Ising star of six spins with a mode that stretches one bond

With Pauli matrices X, Y, Z, and no cut-off on the quanta, whose energy is the unit,
H = h + a†a + gV(a + a†), g = 1.5,
h = 0.25(X₁ + X₂ + X₃ + X₄ + X₅ + X₆) − 0.5(Z₁Z₂ + Z₁Z₃ + Z₁Z₄ + Z₁Z₅ + Z₁Z₆),
V = Z₁Z₂.
Enclose the lowest energy E.

Bounds are rounded outwards (lower ones down, upper ones up). Gaps come from the printed numbers.

h has the lowest level −2.815. With |A|² = A†A, dropping |a + gV|² leaves h − 2.25V² ≥ −5.065, where
V² = 1.
The bound ignores the commutators
C = [h, V] = −0.5i(Y₁Z₂ + Z₁Y₂),
D = [V, C] = −X₁ − X₂,
C†C = 0.5 + 0.5X₁X₂.

Eigenstates have ⟨[H, Va]⟩ = ⟨(C − V)a − gV²⟩ = 0. Adding cg times this and its adjoint turns the square into |a + g(1 − c)V − gcC|², and leaves h − g²[(1 + c²)V² − c(1 − c)D + c²C†C]. Its lowest level, a lower bound on E for any c, is at least −5.042 at c = 0.02, −5.033 at 0.03, −5.022 at 0.05, −5.024 at 0.1 and −5.066 at 0.15 (near the best of eleven values tried, 20 ms in all). For c = 0.05 the operator is
h − 2.255625V² + 0.106875D − 0.005625C†C = −2.2584375 + 0.143125(X₁ + X₂) + 0.25(X₃ + X₄ + X₅ + X₆) − 0.0028125X₁X₂ − 0.5(Z₁Z₂ + Z₁Z₃ + Z₁Z₄ + Z₁Z₅ + Z₁Z₆).

The adiabatic bound works with the coordinate q = (a + a†)/2 instead. The zero-point energy of an oscillator of frequency κ gives a†a ≥ (1 − κ²)q² − (1 − κ)/2, and what is left can be minimized at each q. The lowest level of h + 3qV is concave in q, so it lies above its chords, and its slope is at most 3 in size. At q = −1.75, −1.5, …, 1.75 it is at least −7.997, −7.248, −6.5, −5.752, −5.006, −4.262, −3.524, −2.815, −2.615, −3.282, −4.015, −4.757, −5.503, −6.25, −6.999. With κ = 0.1 the worst piece is −2.754 + 2.996q + 0.99q² − 0.45, at q ≈ −1.513, so E ≥ −5.471. A finer and wider grid gives −5.471 at κ = 0.1, and a coherent state at q = −1.5 gives E ≤ −4.997.

Ritz gives −3.847 with 1 quantum, −4.381 with 2, −4.844 with 4 and −4.9958 with 8. From below, E ≥ x if every 64×64 pivot Fₙ = h + n − x − (n + 1)g²VFₙ₊₁⁻¹V is positive, where a completed square shows Fₙ ≥ n/2 for large n. With that and Ritz at 26 quanta, E is in [−4.9984893, −4.9984892] (0.1 s). Relative to the shift from h's level (≈ 2.18) the gaps are 3.1% (square), 1.1% (commutator) and 22% (adiabatic).

uncertified means | h | D | C†C
lowest level at c = 0 | −2.81 | 0.60 | 0.56
at c = 0.05 | −2.80 | 0.37 | 0.53
Ritz state, with ⟨a†a⟩ ≈ 2.2 | −2.76 | 0.10 | 0.52

As g varies, with the lower bounds on the left:
g | square | commutator (c) | adiabatic (κ) | E | coherent state
0.375 | −2.956 | −2.950 (0.15) | −3.201 (0.65) | [−2.941, −2.940] | −2.932
0.75 | −3.378 | −3.358 (0.1) | −3.731 (0.35) | [−3.336, −3.335] | −3.328
1.125 | −4.081 | −4.046 (0.1) | −4.472 (0.2) | [−4.023, −4.022] | −4.019
1.5 | −5.065 | −5.022 (0.05) | −5.471 (0.1) | [−4.999, −4.998] | −4.997
2.25 | −7.878 | −7.818 (0.05) | −8.292 (0.05) | [−7.805, −7.804] | −7.801
3 | −11.815 | −11.749 (0.03) | −12.237 (0.05) | [−11.740, −11.739] | −11.739